Entropy of a five-state model with exclusions on the square lattice

Each site of the infinite square lattice is in one of the states a, b, c, d, e. Nearest neighbours may not form the pairs be, cc, ce, dd, de or ee, in either order. All allowed configurations have weight 1. Bound κ = lim Z^(1/N), where Z sums these weights on a rectangle of N sites with free boundaries. The entropy per site is ln κ.

Bounds are rounded outwards (lower ones down, upper ones up), and the gaps between them come from the printed numbers.

Let λₙ and μₙ be the growth factors of Z per row on an open strip and on a cylinder, with rows of n sites. Building Z column by column instead uses a matrix S that is symmetric, because the weights are mirror symmetric. Rayleigh's principle for S, with half of a strip as trial vector, gives κ^(n−m) ≥ λₙ/λₘ for odd m < n, and tr Sⁿ gives κⁿ ≤ μₙ for even n (Calkin–Wilf).

Each growth factor is the top eigenvalue of a transfer matrix T. Rows equivalent under spatial symmetry or exchanging c with d form one class. Entry (i, j) sums the weights of all rows of class j that can follow one of class i. Rows that are forbidden, or that nothing can follow, are left out.

Strip of 1, on a, b, c, e: T = [1 1 2 1; 1 1 2 0; 1 1 1 0; 1 0 0 0] has the characteristic factor x³ − 4x² + x + 1, so λ₁ ≈ 3.6511.
Strip of 2, on aa, ab, ac, ae, bb, bc, cd: T = [1 2 4 2 1 4 2; 1 2 4 1 1 4 2; 1 2 3 1 1 3 1; 1 1 2 1 0 0 0; 1 2 4 0 1 4 2; 1 2 3 0 1 3 1; 1 2 2 0 1 2 1] maps (55, 54, 44, 18, 52, 42, 35) to (665, 647, 526, 215, 629, 508, 422), so 215/18 ≤ λ₂ ≤ 629/52. Numerically, λ₂ ≈ 12.029. Closing it changes nothing, so μ₂ = λ₂.
Cylinder of 3, on aaa, aab, aac, aae, abb, abc, acd, bbb, bbc, bcd: T = [1 3 6 3 3 12 6 1 6 6; 1 3 6 2 3 12 6 1 6 6; 1 3 5 2 3 10 4 1 5 4; 1 2 4 2 1 4 2 0 0 0; 1 3 6 1 3 12 6 1 6 6; 1 3 5 1 3 10 4 1 5 4; 1 3 4 1 3 8 3 1 4 3; 1 3 6 0 3 12 6 1 6 6; 1 3 5 0 3 10 4 1 5 4; 1 3 4 0 3 8 3 1 4 3] maps (6, 6, 5, 2, 6, 5, 4, 6, 5, 4) to (222, 220, 184, 76, 218, 182, 154, 216, 180, 152), so 216/6 ≤ μ₃ ≤ 154/4. Numerically, μ₃ ≈ 36.785.

Each eigenvalue lies between a Rayleigh quotient and the largest ratio (Tv)ᵢ/vᵢ of a positive vector (Collatz–Wielandt), and what follows uses those enclosures unrounded, or the exact values. The table takes the best m, and gives the least gap so far in ln κ over the entropy, Δ ≈ 1.21 per site. The time at n = 5 includes finding μ₅.
n | m | κ ≥ | κ ≤ | gap/Δ | time
2 | 1 | 3.2946 | 3.4684 | 4.2% | <0.01 s
3 | 1 | 3.3195 | – | 3.6% | <0.01 s
4 | 3 | 3.3423 | 3.3461 | 0.094% | 0.01 s
5 | 3 | 3.3425 | – | 0.089% | 0.05 s
6 | 5 | 3.34280 | 3.34298 | 0.0045% | 0.4 s
7 | 5 | 3.34280 | – | 0.0045% | 0.4 s
8 | 7 | 3.342809 | 3.342821 | 0.00030% | 14 s

Parity matters here: λ₃/λ₂ = 3.3445 exceeds κ and μ₃^(1/3) = 3.326 is below κ.

Altogether 1.2068114 ≤ ln κ ≤ 1.2068151. With activities exp(∓0.005) for state a, μ₈ gives κ ≤ 3.337002 and κ ≤ 3.348668. By convexity, with κ ≥ 3.342809, its share ρ of the sites obeys 0.3477 ≤ ρ ≤ 0.3503.